A moment bootstrap for the extended Hubbard model on the honeycomb bilayer at n = 1

Spin-½ electrons move on an infinite two-dimensional lattice with sites A, B, C and D in each cell. Each cell's bonds, with the far end's cell offset in brackets, are of two types:
  α: A–B, C–D, B–A(1,0), D–C(1,0), B–A(0,1), D–C(0,1)
  β (between the layers): A–C, B–D
Each site has four bonds.

  H = Σ_bonds [−t T_ij + V q_i q_j] + Σ_sites (U/2) q_i²,

with T_ij = Σ_σ (c†_iσ c_jσ + h.c.) and q_i = n_i − 1. Here t = 1, V = 1 and U = 1. There is n = 1 electron per site, and e is the ground-state energy per site. Which families of operators raise the lower bound on e most?

Bounds on e are rounded outwards (lower ones down, upper ones up). Gaps and percentages come from the rounded bounds.

For any operators O_a, the matrix ⟨O_a† O_b⟩ is positive semidefinite. The expectation values (moments) of a ground state averaged over the symmetries of H, particle–hole included, obey this. So the least energy of all symmetric moments that do, and that have the given density, is a lower bound, which a sum of squares certifies. Sites are named by position, so B10 is site B of cell (1,0). The equation of motion
  [c↑(A11), H] = −[c↑(B01) + c↑(B10) + c↑(B11) + c↑(C11)] + (n↓(A11) − ½) c↑(A11) + [q(B01) + q(B10) + q(B11) + q(C11)] c↑(A11)
suggests which O to try.

Positive density matrices on single bonds, kept throughout, give e ≥ −4.8198. At that optimum the amplitudes g = ⟨c†_i↑ c_j↑⟩ around a site have Σg² = 4 × 0.4914² ≈ 0.966, above Pauli's limit ⟨n↑⟩(1 − ⟨n↑⟩) = 0.500 × 0.500 ≈ 0.250. Operators are taken from windows: those of radius 0 to 2, counted in bonds, around the sites A00 B00 C00 D00 A01 hold 5, 14 and 31 sites. Taking as O every c_i and c†_i in the largest window gives −3.1179. That optimum has Σg² = 3 × 0.2228² + 0.1798² ≈ 0.181. The site is empty, spin up, spin down or doubly occupied with probabilities 0.4738, 0.0262, 0.0262 and 0.4738, for which Cauchy–Schwarz allows 0.0262(√0.4738 + √0.4738)² ≈ 0.050, so no state has these moments. Adding b_iσ = (2n_i,−σ − 1)c_iσ gives −2.6684. With windows of radius 0, 1 and 2 this bound is −3.2021, −2.7250 and −2.6684.

Upper bounds come from trial states. Uncorrelated sites, filled at random so as to minimize just the on-site terms, have energy 0. A Hartree–Fock state (densities that differ by up to 1.66 on equivalent sites) gives e ≤ −2.0921. Separate strips holding 7/8 of the bonds, in matrix-product states of bond dimension 50, give e ≤ −2.0030. A gap is the distance from a lower bound to −2.0921, relative to the energy 2.0921 gained over the uncorrelated sites.

Each round now tries every remaining family and keeps the best. One-site operators fill the window of radius 2, and the others that of radius 1, which has 18 bonds. Here a pair i, j is a bond; l is two bonds from i; S is the spin. Adjoints and all spin components are included. The 4-site ρ is the density matrix of the sites A00 B00 C00 D00. A ground state also has ⟨[H, O]⟩ = 0, which is tried for number-conserving O of low degree whose equation needs no new moments. Each entry is the rise of the rounded lower bound, in percent of the distance 0.5763 from −2.6684 to the upper bound, and 0 stands for anything under 0.05.
family | new moments at first | round 1 | round 2 | round 3 | round 4 | round 5
{n_i, n_i², S_i, c†_i c_j} | 186 | 32.6 | 4.2 | 4.0 | kept | kept
{c_i c_i, c_i c_j} | 69 | 0 | 0 | 0 | 0 | 0
q_i c_j | 100 | 77.5 | kept | kept | kept | kept
S_i c_j | 134 | 13.2 | 9.5 | kept | kept | kept
c†_i c_j c_j | 99 | 4.1 | 2.6 | 0.7 | 0.6 | kept
S_i S_j | 67 | 0 | 0 | 0 | 0 | 0
S_i b_j | 134 | 16.6 | 1.1 | 0.1 | 0.1 | 0
c_i c_l | 128 | 0 | 0 | 0 | 0 | 0
S_i c_l | 324 | 1.0 | 1.9 | 0.5 | 0.1 | 0.3
4-site ρ | 160 | 12.2 | 0.3 | 0 | 0 | 0
⟨[H, O]⟩ = 0 | 0 | no equations | 0 | 0 | 0.1 | 0
Most of what {n_i, n_i², S_i, c†_i c_j} offered in round 1 is also supplied by q_i c_j. Most of what S_i b_j offered in round 1 is also supplied by q_i c_j.

In the ladder each row adds to those above it. The last columns are some uncertified means at one optimum. Sums and limits use their unrounded values.
added | moments | largest matrix | seconds for this solve alone | lower bound | gap | q_i² | T_ij on α | q_i q_j on α | T_ij on β | q_i q_j on β | Σg² | its Cauchy–Schwarz limit
bonds only | 13 | 4 | <0.1 | −4.8198 | 130% | 0.592 | 1.966 | −0.592 | 1.966 | −0.592 | 0.966 | 0.241
c_i | 23 | 31 | <0.1 | −3.1179 | 49% | 0.948 | 0.891 | −0.948 | 0.719 | −0.948 | 0.181 | 0.050
b_i | 46 | 62 | <0.1 | −2.6684 | 28% | 0.748 | 0.853 | −0.748 | 0.534 | −0.748 | 0.154 | 0.188
q_i c_j | 146 | 98 | 0.2 | −2.2217 | 6.2% | 0.820 | 0.643 | −0.705 | 0.531 | −0.688 | 0.095 | 0.147
S_i c_j | 333 | 134 | 0.5 | −2.1669 | 3.6% | 0.818 | 0.624 | −0.692 | 0.529 | −0.676 | 0.090 | 0.149
{n_i, n_i², S_i, c†_i c_j} | 511 | 134 | 0.9 | −2.1437 | 2.5% | 0.818 | 0.606 | −0.693 | 0.522 | −0.686 | 0.086 | 0.149
c†_i c_j c_j | 715 | 170 | 1 | −2.1404 | 2.3% | 0.822 | 0.601 | −0.697 | 0.519 | −0.690 | 0.085 | 0.146
S_i c_l | 1375 | 226 | 6 | −2.1386 | 2.2% | 0.821 | 0.601 | −0.697 | 0.514 | −0.689 | 0.084 | 0.147
all the others at once | 2349 | 262 | 12 | −2.1382 | 2.2% | 0.827 | 0.597 | −0.703 | 0.509 | −0.695 | 0.083 | 0.143
A spin with four neighbours has Σ_j S_i·S_j ≥ −1.5. In the row 'b_i', a site holds a spin with probability 0.252, which allows −0.378, yet the sum is −0.412. The later rows respect this to 0.01.

From the bound −2.1386 after round 5, leaving out q_i c_j costs 0.2586; c_i costs 0.1777; S_i c_j costs 0.0217; {n_i, n_i², S_i, c†_i c_j} costs 0.0202; c†_i c_j c_j costs 0.0045; b_i costs 0.0043; S_i c_l costs 0.0018.

The gap 0.0461 of the best bound splits among the terms of H by the difference of their uncertified means:
term | coefficient per site | mean in the bound | in the best trial state | part of the gap
q_i² | 0.5 | 0.8267 | 0.8438 | 0.009
T_ij on α bonds | −1.5 | 0.5967 | 0.5499 | 0.070
q_i q_j on α bonds | 1.5 | −0.7030 | −0.7254 | −0.034
T_ij on β bonds | −0.5 | 0.5086 | 0.4852 | 0.012
q_i q_j on β bonds | 0.5 | −0.6953 | −0.7170 | −0.011

Result: −2.1382 ≤ e ≤ −2.0921, a gap of 2.2%.